Exactly solvable pieces for the mixed-spin (3/2, 1) Heisenberg model on a modulated diamond lattice, J = (1, 1/4)

Spins 3/2 (A and C sites) and 1 (B sites) sit on an infinite diamond lattice with a periodic pattern of couplings. Its 3D cell has eight sites (A1, A2, B1 to B4, C1, C2), and B4(0,0,−1) is B4 shifted by (0,0,−1) cells. Each cell's 16 bonds form two symmetry classes:
class 1, J₁ = 1: A1–B1, A1–B2, A1–B3, A1–B4(0,0,−1), A2–B1, A2–B2(−1,0,0), A2–B3(0,−1,1), A2–B4 (making a connected net)
class 2, J₂ = 1/4: B1–C1(0,−1,0), B1–C2, B2–C1, B2–C2(1,1,0), B3–C1(−1,0,−1), B3–C2(0,1,0), B4–C1, B4–C2(1,0,1) (making a connected net)
H = Σ J Sᵢ·Sⱼ counts each bond once, with ħ = 1. Bound the ground-state energy per site, e.

Decimal bounds are rounded outwards (lower ones down, upper ones up). Gaps and percentages come from the printed numbers.

Let cₖ be the mean of ⟨S·S⟩ over class k. The classes have 1 and 1 bonds per site, so e = c₁ + (1/4)c₂. An operator inequality on a small piece, averaged over its symmetry copies, constrains c₁ and c₂ in any state. Minimizing e under such constraints gives a lower bound. A piece's sites are numbered as listed, and a sum of spins shares its letter with its quantum number.

Single bonds allow −5/2 ≤ c₁, c₂ ≤ 3/2 for spins 1 and 3/2, so e ≥ −25/8, with the optimum c = (−5/2, −5/2).

Stars.
(a) On the four-arm star {A1, B1, B2, B3, B4(0,0,−1)}, K = S₂+S₃+S₄+S₅ and T = S₁+K give S₁·K = (1/2)T(T+1) − (1/2)K(K+1) − 15/8, with minimum −15/2 at (K, T) = (4, 5/2) (next −6 at (3, 3/2), then −9/2 at (2, 1/2)). Its four bonds of class 1 give 4c₁ ≥ −15/2, which the last optimum's −10 violates.
(b) On the four-arm star {B1, A1, A2, C2, C1(0,−1,0)}, K = S₂+S₃+S₄+S₅ and T = S₁+K give S₁·K = (1/2)T(T+1) − (1/2)K(K+1) − 1, with minimum −7 at (K, T) = (6, 5) (next −6 at (5, 4), then −5 at (4, 3)). Its bonds 1–2, 1–3 (class 1) and 1–4, 1–5 (class 2) give 2c₁ + 2c₂ ≥ −7, which the last optimum's −10 violates.
By (a) and (b), e = (3/16)(4c₁) + (1/8)(2c₁ + 2c₂) ≥ −45/32 − 7/8 = −73/32, now at c = (−15/8, −13/8).

Trial states give upper bounds.
Put B1, B2, B3 and B4 down and A1, A2, C1 and C2 up in every cell. Then 8 of 8 and 8 of 8 bonds are antiparallel, so c = (−3/2, −3/2) and e ≤ −15/8 = −1.875.
On each antiparallel bond of class 1, with i up and j down, now apply exp(−2iθ SˣᵢSʸⱼ), and write s = sin θ, u = cos θ. These gates commute, and a partner of spin S shortens a site's mean spin by u^(2S). Summing 2S over a site's partners gives m = 8 (A1, A2), 6 (B1, B2, B3, B4) and 0 (C1, C2). With g = uᵐ⁻¹, a gated bond's ⟨S·S⟩ is multiplied by gᵢgⱼ + s(gᵢ + gⱼ), and any other's by u^(2S) for each partner that its ends don't share:
  c₁ = −(3/2)u¹² − (3/2)su⁵ − (3/2)su⁷
  c₂ = −(3/2)u⁶
At s = 0.14, c ≈ (−1.72783, −1.41352) and e ≤ −2.0812.

Each row keeps the pieces above it, except in the last column. Gaps run from the exact fractions above to the −2.0812 of the gated state, relative to its magnitude.
pieces added | inequalities kept for these pieces (the strongest for each left side) | e ≥ | gap | e ≥ from these and single bonds
single bonds | 4 | −3.1250 | 50% | −3.1250
stars | 5 | −2.2813 | 9.6% | −2.2813
Of the inequalities kept in all rows together, three aren't printed above, as no bound in the table needs them.

So −2.2813 ≤ e ≤ −2.0812. The gated state leaves slack 0.5887 in (a) and 0.7173 in (b). Multiplied by 3/16 and 1/8, that is 55% and 45% of the gap of 0.2001. With e ≤ −2.0812, the inequalities above force −1.875 ≤ c₁ ≤ −1.608; −1.892 ≤ c₂ ≤ −0.824. Separable pairs have c₁ ≥ −3/2, so there are entangled bonds in class 1.

Varying J₂ alone also uses:
  4c₂ ≥ −15/2, from equal weights on the four-arm star {C1, B2, B4, B1(0,1,0), B3(1,0,1)}
The bound is then a broken line:
J₂ | optimal c | e ≥
0 to 1 | (−15/8, −13/8) | −15/8 − (13/8)J₂
1 to 2 | (−13/8, −15/8) | −13/8 − (15/8)J₂